The ground-state spin of V₉ as a triangle of triangles

Sites 1, 4, 7 are V⁴⁺ (s = 1/2); sites 2, 3, 5, 6, 8, 9 are V³⁺ (s = 1). H = Σ J Sᵢ·Sⱼ over 12 bonds (model values, cm⁻¹):
J = 60 on 1–9, 3–4, 6–7
J = 30 on 2–3, 5–6, 8–9
J = 20 on 1–2, 1–3, 4–5, 4–6, 7–8, 7–9
Without diagonalizing, which total spin from 1/2 to 15/2 has the least energy E(S)? M is the total Sᶻ.

Bounds are rounded outwards (lower ones down, upper ones up). Differences and the percentage come from the printed bounds.

Lieb–Mattis fails on the loop 1–2–3–1, with its 3 antiferromagnetic bonds. A best collinear state turns 3, 6, 9 down and frustrates 1–2, 4–5, 7–8, for an energy −240 + 2×30 = −180 and |M| = 3/2. Others tie with it at |M| = 1/2.

S(A) sums the spins on the sites A, and a ⊗ b → c gives the sizes of two spins and of their sum. In a coupled state Sᵢ acts as gᵢS(A) (projection theorem), with g = 1 at first. Joining A to B adds the energy K times the product S(A)·S(B), where K = Σ J gᵢgⱼ over the bonds between them:
  Align S(2,4) to 3/2: g = 1/3 for s = 1/2 and 2/3 for s = 1.
  Align S(5,7) to 3/2: g = 1/3 for s = 1/2 and 2/3 for s = 1.
  S₁ with S₉, 1/2 ⊗ 1 → 1/2: product (0.75 − 0.75 − 2)/2 = −1, K = 60, energy −60; g scales by (0.75 − 1)/0.75 = −1/3 and 4/3.
  S(1,9) with S₈, 1/2 ⊗ 1 → 1/2: product (0.75 − 0.75 − 2)/2 = −1, K = 30×(4/3) = 40, energy −40; g scales by (0.75 − 1)/0.75 = −1/3 and 4/3.
  S(1,8,9) with S₆, 1/2 ⊗ 1 → 3/2: product (3.75 − 0.75 − 2)/2 = 0.5, K = 0, energy 0; g scales by (0.75 + 0.5)/3.75 = 1/3 and 2/3.
  S(1,6,8,9) with S(5,7), 3/2 ⊗ 3/2 → 0: product (0 − 3.75 − 3.75)/2 = −3.75, K = 30×(2/3)×(2/3) + 60×(1/3)×(2/3) + 20×(1/3)×(4/9) + 20×(−4/27)×(1/3) = 2320/81, energy −2900/27.
  S(2,4) with S₃, 3/2 ⊗ 1 → 1/2: product (0.75 − 3.75 − 2)/2 = −2.5, K = 30×(2/3) + 60×(1/3) = 40, energy −100.
So min E ≤ −60 − 40 − 2900/27 − 100 = −8300/27, with S = 1/2 carried by S(2,3,4). A matrix-product state certifies E(1/2) ≤ −313.74. Any sector with a lower bound above that is out.

Split H − 45M into solvable pieces, whose minima add up to a lower bound. M′ is a piece's own M:
  50 S₁·S₉ is least at 1/2 ⊗ 1 → 1/2: 50×(−1) = −50; likewise S₃·S₄ and S₆·S₇
  10 S₃·S(2,4) − 15M′ is least at 1 ⊗ 3/2 → 1/2: 10×(−2.5) − 15×(1/2) = −32.5; likewise S₆·S(5,7) and S₉·S(1,8)
  10 S(1,2,3)² − 30M′ is least at spin 1/2: 10×0.75 − 30×(1/2) = −7.5; likewise S(4,5,6)² and S(7,8,9)²
Bonds in several pieces get their full J: 50 + 10 = 60 on 1–9; 20 + 10 = 30 on 2–3 (and bonds equivalent by symmetry). The pieces' fields total 30 + 15 = 45 on every site. Subtract the squares' s(s+1) terms, 142.5. The sum is −3×50 − 3×32.5 − 3×7.5 − 142.5 = −412.5, so at M = S, E(S) ≥ −412.5 + 45S. That reaches −313.74 at S ≈ 2.19, and excludes S ≥ 5/2.

A moment bound minimizes ⟨H⟩ requiring only ⟨O†O⟩ ≥ 0 for spin polynomials O of a given degree (at degree 3, scalars and vectors on connected sites), and that S² acts as S(S+1) in the moments used. Optimality adds two facts about a sector's lowest state: ⟨[H, Sᵢ·Sⱼ×Sₖ]⟩ = 0, and ⟨[O, [H, O]]⟩ ≥ 0 for O = Σ c Sᵢ·Sⱼ. Certified bounds on E(S) (costs are for S = 1/2):
S | multiplets | degree 1 (12 moments, <0.1 s) ≥ | degree 2 (199, 0.1 s) ≥ | + optimality (199, 0.3 s) ≥ | + degree 3 (565, 0.7 s) ≥ | trial ≤
1/2 | 178 | −415.17 | −315.27 | −314.97 | −313.97 | −313.74
3/2 | 272 | −408.61 | −307.06 | −306.82 | −306.25 | −306.16
The spins not listed are already excluded.

Degree 1 removes none; degree 2 removes S = 3/2. E(1/2) is enclosed to 0.23 cm⁻¹ (0.073% of 313.74). So the ground state has S = 1/2. The lowest level of another spin lies between −306.25 + 313.74 = 7.49 and −306.16 + 313.97 = 7.81 cm⁻¹ higher.

Uncertified, symmetrized ⟨Sᵢ·Sⱼ⟩ at S = 1/2 in the last relaxation (trial state in brackets), for one bond of each symmetry class: −0.19 (−0.19) on 1–2, 0.02 (0.02) on 1–3, −0.94 (−0.94) on 1–9, −1.50 (−1.50) on 2–3.